Quantum Max Cut on a graph with 7 vertices and 10 edges

On 7 qubits, hᵢⱼ = (1 − SWAPᵢⱼ)/2 projects on a singlet. Bound the top eigenvalue λ of Σ hᵢⱼ over the 10 edges 1–2, 1–3, 2–3, 3–4, 3–6, 4–5, 4–7, 5–6, 5–7, 6–7.

Bounds are rounded outwards (lower ones down, upper ones up). Percentages come from the printed bounds, and the share of λ that the matching achieves is rounded down.

Any state's score bounds λ from below. A maximum cut, {1,3,5,7} | {2,4,6}, misses 1–3, 5–7, and scores 8/2 as a product state. Singlets on the matching 1–3, 4–7, 5–6 leave 1/4 on the other edges, and score 3 + 7/4 = 4.75.

From above, a star of d edges has Σh ≤ (d+1)/2, so the positive parts of 2⟨h⟩ − 1 form a fractional matching. Its dual, yᵢ + yⱼ ≥ 1 with y = 1/2 on every vertex, gives λ ≤ (10 + 3.5)/2 = 6.75.

Squares of Hermitian operators are nonnegative, and expand by h² = h and {hᵢⱼ, hᵢₖ} = (hᵢⱼ + hᵢₖ − hⱼₖ)/2. Images are under the 8 symmetries generated by (5 7), (4 6) and (1 2).
  (3 − 2(h₃₄ + h₃₆))² = 9 − 6(h₃₄ + h₃₆) − 2h₄₆, weight 1
  (2 − (h₃₄ + h₄₅ + h₄₇))² = 4 − 2(h₃₄ + h₄₅ + h₄₇) − 0.5(h₃₅ + h₃₇ + h₅₇), weight 6, 2 images
  (3 − 2(h₁₂ + h₁₃ + h₂₃))² = 9 − 6(h₁₂ + h₁₃ + h₂₃), weight 3
  (3 − 2(h₄₅ + h₄₇ + h₅₇))² = 9 − 6(h₄₅ + h₄₇ + h₅₇), weight 1, 2 images
The weighted sum is ≥ 0, with constant 9 + 2×6×4 + 3×9 + 2×9 = 102. Dropping non-edges, each coefficient of −h should reach 18:
  1–2: 3×6 = 18
  1–3, 2–3: 3×6 = 18
  3–4, 3–6: 6 + 6×2 = 18
  4–5, 4–7, 5–6, 6–7: 6×2 + 6 = 18
  5–7: 2×6×0.5 + 2×6 = 18
So λ ≤ 102/18 < 5.6667.

Diagonalization certifies 5.49999 ≤ λ ≤ 5.50001. Measured from the lower end, the stars are 23% off and these squares 3.0%. At level k of a hierarchy, a semidefinite program finds the best sum of squares of degree-k polynomials in Paulis or swaps:
  Pauli level 1 (9 moments): λ ≤ 7.3751, 34% off
  swap level 1 (36 moments): λ ≤ 5.5143, 0.26% off
  Pauli level 2 (36 moments): λ ≤ 5.50001, <0.001% off
  swap level 2 (59 moments, 0.3 s): λ ≤ 5.50001, <0.001% off

Uncertified ⟨h⟩ at swap level 1 (in brackets, the top eigenstate), for one edge of each symmetry class: 1.00 (1.00) on 1–2, 0.25 (0.25) on 1–3, 0.71 (0.67) on 3–4, 0.62 (0.67) on 4–5, 0.09 (0.00) on 5–7. The relaxation puts 4.059 on the 10 pairs within {3…7}, where a total spin ≥ 1/2 allows (5 − 1)(5 + 3)/8 = 4. That constraint alone gives 5.50001, closing over 99% of the gap. Summed before rounding, the relaxation puts 4.014 on 3–4, 3–6, 4–5, 4–7, 5–6, 5–7, 6–7, whose top eigenvalue is ≈ 4.000. That constraint alone gives 5.50001, closing over 99% of the gap.

Total spin 7/2 scores 0. For each lower total spin S, the top eigenvalue, and its bound from swap level 1 with ⟨hS²⟩ = S(S+1)⟨h⟩ imposed:
  S = 5/2, irrep [6,1], dimension 7 − 1 = 6: x/2 ≈ 2.841, where x³ − 10x² + 27x − 14 = 0; bound 2.841
  S = 3/2, irrep [5,2], dimension 21 − 7 = 14: 4.551; bound 4.619
  S = 1/2, irrep [4,3], dimension 35 − 21 = 14: 5.5; bound 5.509
Only S = 1/2 has a bound reaching λ.

By the printed squares alone, the matching achieves 4.75/5.6667 ≥ 83.8% of λ.